E⊗e Jahn–Teller model with spin–orbit splitting: lowest level of a sector

A doublet (σz = ±1, σ₊ = σ₋† = |↑⟩⟨↓|) couples to the two circular components a and b of an untruncated vibration. In units of a's quantum,
H = a†a + b†b + 0.5σz + 0.6(aσ₊ + a†σ₋) + 0.6(b†σ₊ + bσ₋).
Enclose the lowest energy E among the states that H connects to |0,0,↓⟩ (no quanta in a, none in b).

Bounds are rounded outwards (lower ones down, upper ones up). Gaps and misses come from the printed numbers.

aσ₊ annihilates |0,0,↓⟩, and b†σ₊ and a†σ₋ alternately generate |0,0,↓⟩, |0,1,↑⟩, |1,1,↓⟩, |1,2,↑⟩, |2,2,↓⟩, …. In this chain d(n) = ⟨n|H|n⟩ and β(n) = ⟨n−1|H|n⟩², counting sites from 0.
|j,j,↓⟩: d(2j) = j + j − 0.5 = 2j − 0.5, β(2j) = 0.36j.
|j,j+1,↑⟩: d(2j+1) = j + (j+1) + 0.5 = 2j + 1.5, β(2j+1) = 0.36(j+1).
Thus d = −0.5, 1.5, 1.5, 3.5, 3.5, 5.5, 5.5, 7.5, … and β = 0, 0.36, 0.36, 0.72, 0.72, 1.08, 1.08, 1.44, ….

For any weight q > 0, a link can lower the energy by at most qψ(n)² + (β/q)ψ(n−1)², by a completed square. So H ≥ diag R, with R(n) = d(n) − q(n) − β(n+1)/q(n+1) and q(0) = 0. The weights q(2j) = 2j and q(2j+1) = 2(j+1) give
R(2j) = 2j − 0.5 − 2j − 0.18 = −0.68,
R(2j+1) = 2j + 1.5 − 2(j+1) − 0.18 = −0.68.
So R = −0.68, −0.68, −0.68, −0.68, −0.68, … and E ≥ R(0) = −0.68.

Now keep sites 0 to 3 exact. For the tail, q(2j) = 1.6j and q(2j+1) = 1.6(j+1) give
R(2j) = 2j − 0.5 − 1.6j − 0.225 = 0.4j − 0.725,
R(2j+1) = 2j + 1.5 − 1.6(j+1) − 0.225 = 0.4j − 0.325.
Beyond site 3, R(n) ≥ R(4) = 0.075 ≥ x = −0.6802, so there the pivots of H − x, eliminated inwards by p(n) = d(n) − x − β(n+1)/p(n+1), are at least q(n). From q(4) = 3.2, rounding down:
p(3): 4.1802 − 0.72/3.2 → 3.9552
p(2): 2.1802 − 0.72/3.9552 → 1.9981
p(1): 2.1802 − 0.36/1.9981 → 2
p(0): 0.1802 − 0.36/2 → 0.0002
All are positive, so E ≥ −0.6802. The state ψ = (100, −30, 9, −2) has Σψ² = 10985 and Σdψ² = −5000 + 1350 + 121.5 + 14 = −3514.5, and the links subtract 2(3000√0.36 + 270√0.36 + 18√0.72) ≥ 3954.5, so ⟨H⟩ ≤ (−3514.5 − 3954.5)/10985 ≤ −0.6799.

The coupling lowers the level by S = d(0) − E ≈ 0.180. Each row is a separate certificate, whose pivots keep more digits than the worked ones.
last site kept | lower (pivots) | upper (chain cut there) | gap/S | time
1 | −0.684 | −0.666 | 0.10 | 3 ms
2 | −0.6804 | −0.6787 | 0.0094 | 3 ms
3 | −0.680016 | −0.679943 | 4.1e-4 | 4 ms
4 | −0.6800007 | −0.6799974 | 1.8e-5 | 4 ms
5 | −0.680000021 | −0.679999921 | 5.6e-7 | 3 ms

The first bound, −0.68, already lies in the last enclosure, so the pivots gained nothing. Uncertified, ⟨a†a⟩ ≈ 0.00774, ⟨b†b⟩ ≈ 0.0900 and ⟨σz⟩ ≈ −0.835.

Second-order perturbation theory about site 0 gives −0.5 − 0.36/2 ≈ −0.68000000, which lies inside the enclosure. Fourth order adds (0.36/2²)(0.36/2 − 0.36/2) ≈ 0, and the sum, −0.68000000, lies inside the enclosure.

With the couplings scaled by λ, new round weights, and the miss and S taken from each row's upper bound:
λ | bound from the least R | E | its miss/S
0.25 | −0.5113 | [−0.5113, −0.5112] | none seen
0.5 | −0.5450 | [−0.5450, −0.5449] | none seen
1.5 | −0.905 | [−0.905, −0.904] | none seen
2 | −1.220 | [−1.220, −1.219] | none seen
3 | −2.12 | [−2.12, −2.11] | none seen